Local energies of the spin-1 compass trimerized chain with single-ion anisotropy

Each cell n ∈ ℤ has spins aₙ, bₙ and cₙ of length 1 (ħ = 1), and

H = Σₙ [−aˣₙbˣₙ − bˣₙcˣₙ + cᶻₙaᶻₙ₊₁ − 0.5 [(aᶻₙ)² + (bᶻₙ)² + (cᶻₙ)²]].

Bound the ground-state energy per cell, e, by Barta's inequality with Jastrow functions.

Bounds are rounded outwards (lower ones down, upper ones and ⟨H⟩ up), but values after ≈ are rounded to the nearest. Gaps come from the printed bounds.

No off-diagonal element in the z basis is positive. The ground state is then nonnegative, so for any ψ > 0, e is an average of the local energy Hψ/ψ per cell over configurations, and at least its minimum. For spins of length s and z component m, put ψ = φ Π √binomial(2s, s + m). A step from m to m ± 1 then contributes s ∓ m in place of a square root. A pattern lists the sites in the order a₁, b₁, c₁, a₂, … and repeats. In patterns, +, 0 and − are m = 1, 0 and −1.

For φ = 1 the local energy is −2.5 on +++, −3 on ++0, −4.5 on ++−, −2 on +0+ and −4 on +0−, and a search of all patterns finds nothing lower than −4.5.

For φ = Πₙ u^((aᶻₙ)² + (cᶻₙ)²) v^((bᶻₙ)²), lowering aᶻₙ and lowering bᶻₙ multiplies φ by u^(−2aᶻₙ + 1) v^(−2bᶻₙ + 1); lowering aᶻₙ and raising bᶻₙ, by u^(−2aᶻₙ + 1) v^(2bᶻₙ + 1); lowering bᶻₙ and lowering cᶻₙ, by u^(−2cᶻₙ + 1) v^(−2bᶻₙ + 1); lowering bᶻₙ and raising cᶻₙ, by u^(2cᶻₙ + 1) v^(−2bᶻₙ + 1) (with the values before the move).

pattern | local energy | at u = 3/2, v = 6/5
+++ | −0.5 − 2u⁻¹v⁻¹ | −1.6111
++0 | −1 − u⁻¹v⁻¹ − uv⁻¹ | −2.8056
++− | −2.5 − 2u⁻¹v⁻¹ | −3.6111
+0+ | −2u⁻¹v | −1.6000
+0− | −2 − 2u⁻¹v | −3.6000
000 | −2uv | −3.6000

Each piece of the local energy depends on at most two consecutive spins, so a configuration is a path through overlapping words, and the lowest is a cycle. The table shows a few, including the lowest from a search of them all, the pattern ++−, so e ≥ −65/18 ≈ −3.6111.

For φ = Πₙ u^((aᶻₙ)² + (cᶻₙ)²) v^((bᶻₙ)²) w^(cᶻₙaᶻₙ₊₁), lowering aᶻₙ and lowering bᶻₙ multiplies φ by u^(−2aᶻₙ + 1) v^(−2bᶻₙ + 1) w^(−cᶻₙ₋₁); lowering aᶻₙ and raising bᶻₙ, by u^(−2aᶻₙ + 1) v^(2bᶻₙ + 1) w^(−cᶻₙ₋₁); lowering bᶻₙ and lowering cᶻₙ, by u^(−2cᶻₙ + 1) v^(−2bᶻₙ + 1) w^(−aᶻₙ₊₁); lowering bᶻₙ and raising cᶻₙ, by u^(2cᶻₙ + 1) v^(−2bᶻₙ + 1) w^(aᶻₙ₊₁).

pattern | local energy | at u = 4/3, v = 7/6, w = 4/7
+++ | −0.5 − 2u⁻¹v⁻¹w⁻¹ | −2.7500
++0 | −1 − u⁻¹v⁻¹ − 0.5(uv⁻¹w⁻¹ + uv⁻¹w) | −2.9694
++− | −2.5 − 2u⁻¹v⁻¹w | −3.2347
+0+ | −2u⁻¹vw⁻¹ | −3.0625
+00 | −0.5 − u⁻¹v − 0.5(uvw⁻¹ + uvw) | −3.1806
+++000 | −0.75 − u⁻¹v⁻¹ − 0.5(uvw⁻¹ + uvw) | −3.1984

With words of three spins, the search finds no cycle below the pattern ++−, so e ≥ −317/98 ≈ −3.2347.

A matrix-product state of bond dimension 8 gives e ≤ −3.13871. Each row below optimizes one factor for every product of z components of its type and of even degree. Distances count places in the order above. The factors printed above were simplified, so a row of the same type can do better. A gap is the distance to −3.13871 as a fraction of that bound's depth below the infinite-temperature energy of −1.

products | factors | e ≥ | gap | some lowest patterns | ⟨H⟩ in ψ | time
one site | 3 | −3.609 | 22% | ++−, +0−, 000 | −2.803 | 0.01 s
pairs, distance ≤ 1 | 6 | −3.215 | 3.6% | ++−, +0+, −++ | −3.071 | 0.02 s
pairs, distance ≤ 2 | 9 | −3.215 | 3.6% | +++, ++−, +0+ | −3.071 | 0.07 s
pairs, distance ≤ 3 | 12 | −3.215 | 3.6% | +++, ++−, +0+ | −3.071 | 0.2 s
degree ≤ 4, distance ≤ 1 | 9 | −3.167 | 1.3% | ++−, +0+, +00 | −3.078 | 0.03 s
degree ≤ 4, distance ≤ 2 | 24 | −3.1447 | 0.28% | ++−, +00, 0+0 | −3.082 | 0.3 s

So local energies and that state give −3.1447 ≤ e ≤ −3.13871. The lower bound comes from the optimized factors of the row “degree ≤ 4, distance ≤ 2”, by a separate certificate that is not printed. For comparison, locally translation-invariant density matrices on five spins give e ≥ −3.13900 (0.3 s), a gap of 0.00029, which is 21 times narrower than the 0.00599 of local energies. Altogether, with those density matrices, −3.13900 ≤ e ≤ −3.13871.